Contact forces on a line: energy bounds for AAAABC with masses 6 : 3 : 1

Particles on a continuous line, at zero total momentum, have H = Σpᵢ²/2mᵢ − Σgᵢⱼ δ(xᵢ − xⱼ), with ħ = 1, masses m_A = 6, m_B = 3 and m_C = 1, and couplings g_AA = 0, g_AB = 4, g_AC = 1 and g_BC = 2. Like particles are bosons. Bound the bottom E of the spectrum of AAAABC, and test its stability.

Bounds given as decimals are rounded outwards (lower ones down, upper ones up), and decimal values of ε down. Percentages come from the printed numbers.

Pairs. If the kinetic energy is shared out as Σaᵢⱼpᵢⱼ², with pᵢⱼ conjugate to xᵢ − xⱼ, each attractive pair contributes at least −g²/4a. With μ the reduced mass, the naive a = 1/(10μ) drops the pairs' overall motion, and Hall and Post's a = (mᵢ + mⱼ)/(2μΣm) does not. Their optimized version also mixes spectators' momenta into each pᵢⱼ (particles are numbered alphabetically). Percentages are gaps to the best upper bound, relative to its size.
The attractive pairs AB, AC and BC get a = (1/20, 7/60, 2/15) and E ≥ 4 × (−80) + 4 × (−15/7) − 15/2 = −4705/14 (280%), or a = (9/112, 7/48, 2/21) and E ≥ 4 × (−448/9) + 4 × (−12/7) − 21/2 ≥ −216.47 (145%). With p₁₅ = (p₁ − p₅)/2 − (13/79)(p₂ + p₃ + p₄) − (13/158)p₆, p₁₆ = (p₁ − p₆)/2 + (101/272)(p₂ + p₃ + p₄) + (79/204)p₅ and p₅₆ = (p₅ − p₆)/2 + (329/790)(p₁ + p₂ + p₃ + p₄), the shares can be a = (0.18473, 0.10315, 0.21291), rounded down, and E ≥ −101.01 (14%).

Orderings. Cut space into the orderings of the particles, and split each contact's g into shares y and y′ for the two orderings that meet there. In one ordering, give the particles numbers u that step up by y from left to right. Completing the squares |∂ᵢΨ + 2mᵢuᵢΨ|², with Σmu shifted to 0, absorbs those shares and leaves the energy ε = −2[Σmu² − (Σmu)²/Σm], so E ≥ min ε. One choice is y = g/2. Another is Barta's, 2mᵢuᵢ = −∂ᵢ ln ψ for ψ = exp(−Σκᵢⱼ|xᵢ − xⱼ|) with κ = μg, and then ε is ψ's local energy. Mirror images are counted together.
Here κ = 0 (AA), 8 (AB), 6/7 (AC) and 3/2 (BC).
ordering | ε for y = g/2 | 2mu from ψ | its ε
AAAABC | −507/14 | −62/7, −62/7, −62/7, −62/7, 61/2, 69/14 | −18947/98
AAAACB | −171/14 | −62/7, −62/7, −62/7, −62/7, 27/14, 67/2 | −21075/98
AAABAC | −9603/56 | −62/7, −62/7, −62/7, 29/2, 50/7, 69/14 | −6963/98
AAABCA | −873/7 | −62/7, −62/7, −62/7, 29/2, 45/14, 62/7 | −929/14
AAACAB | −2763/56 | −62/7, −62/7, −62/7, 3/14, −50/7, 67/2 | −2953/14
AAACBA | −789/7 | −62/7, −62/7, −62/7, 3/14, 35/2, 62/7 | −1081/14
AABAAC | −11427/56 | −62/7, −62/7, −3/2, 50/7, 50/7, 69/14 | −34.10
AABACA | −14523/56 | −62/7, −62/7, −3/2, 50/7, 45/14, 62/7 | −1235/42
AABCAA | −2103/14 | −62/7, −62/7, −3/2, 3/2, 62/7, 62/7 | −27.65
AACAAB | −2547/56 | −62/7, −62/7, −3/2, −50/7, −50/7, 67/2 | −20555/98
AACABA | −1749/8 | −62/7, −62/7, −3/2, −50/7, 35/2, 62/7 | −7451/98
ABAAAC | −8643/56 | −62/7, −35/2, 50/7, 50/7, 50/7, 69/14 | −8083/98
ABAACA | −10587/56 | −62/7, −35/2, 50/7, 50/7, 45/14, 62/7 | −1089/14
ACAAAB | −2043/56 | −62/7, −45/14, −50/7, −50/7, −50/7, 67/2 | −423/2
BAAAAC | −1251/56 | −67/2, 50/7, 50/7, 50/7, 50/7, 69/14 | −21187/98
Halving is limited by AABACA, where u = (0, 0, 2, 4, 9/2, 5) and E ≥ −2[1113/4 − (129/2)²/28] = −14523/56 (193%). Barta's choice is limited by BAAAAC, and gives E ≥ −21187/98 (144%).

Best shares. Maximizing min ε, with y + y′ ≥ g at each contact, is a convex problem, whose solution is rounded here. The last column compares its multipliers with the orderings' probabilities in the best one-term trial state, each rounded so that they add up to 1.
ordering | y | ε | probability
AAAABC | 0, 0, 0, 4.04, −1.34 | −96.83 | 0.132 / 0.088
AAAACB | 0, 0, 0, 0.92, 3.34 | −97.18 | 0.025 / 0.017
AAABAC | 0, 0, 2.63, −0.04, 1.14 | −97.14 | 0.134 / 0.150
AAABCA | 0, 0, 3.09, −0.41, −0.14 | −96.27 | 0.039 / 0.052
AAACAB | 0, 0, 0.48, 0.08, 3.77 | −96.49 | 0.027 / 0.017
AAACBA | 0, 0, 0.27, 2.41, 0.23 | −97.43 | 0.026 / 0.032
AABAAC | 0, 1.24, 1.37, 0, 1.47 | −96.70 | 0.136 / 0.174
AABACA | 0, 1.54, 0.91, 0.98, −0.47 | −97.72 | 0.040 / 0.061
AABCAA | 0, 1.76, 1, 0.02, 0 | −96.88 | 0.028 / 0.043
AACAAB | 0, 0.08, 0.52, 0, 3.85 | −97.07 | 0.031 / 0.020
AACABA | 0, −0.12, 0.73, 2.24, 0.15 | −96.56 | 0.030 / 0.037
ABAAAC | −0.13, 2.76, 0, 0, 1.5 | −96.86 | 0.136 / 0.149
ABAACA | 0.04, 2.46, 0, 1.12, −0.5 | −96.46 | 0.042 / 0.052
ACAAAB | −0.29, 0.92, 0, 0, 3.96 | −96.87 | 0.042 / 0.028
BAAAAC | 4.13, 0, 0, 0, 1.29 | −96.87 | 0.132 / 0.080
So E ≥ −97.72, and with six decimals in y, E ≥ −96.88 (9.4%, 0.1 s).

Upper bounds. The state exp(−Σ c × gap between neighbours) is continuous if each rate c depends only on the two groups that the gap separates, and an ordering then has weight Π1/c, as does its mirror image.
Barta's ψ has c = 62/7 (A|AAABC), 67/2 (B|AAAAC), 69/14 (C|AAAAB), 124/7 (AA|AABC), 369/14 (AB|AAAC), 169/14 (AC|AAAB), 248/7 (BC|AAAA), 186/7 (AAA|ABC) and 269/14 (AAB|AAC), and the weighted mean of its unrounded ε gives E ≤ −75.90. Rates (14, 26, 4.9, 24, 28, 17, 29, 29, 25) give −86.81, and a sum of six such terms gives −88.53 (9.8 s).

Result. The same method bounds the fragments, whose energies are the break-up thresholds. For the whole cluster, −96.88 ≤ E ≤ −88.53. The thresholds obey E(AAAAB) ≥ −85.34, E(AAABC) ≥ −68.56, E(AAAB) + E(AC) ≥ −60.48 and E(AABC) + E(AA) ≥ −42.51, and the rest are no lower than the last, so AAAABC is stable by at least 3.1.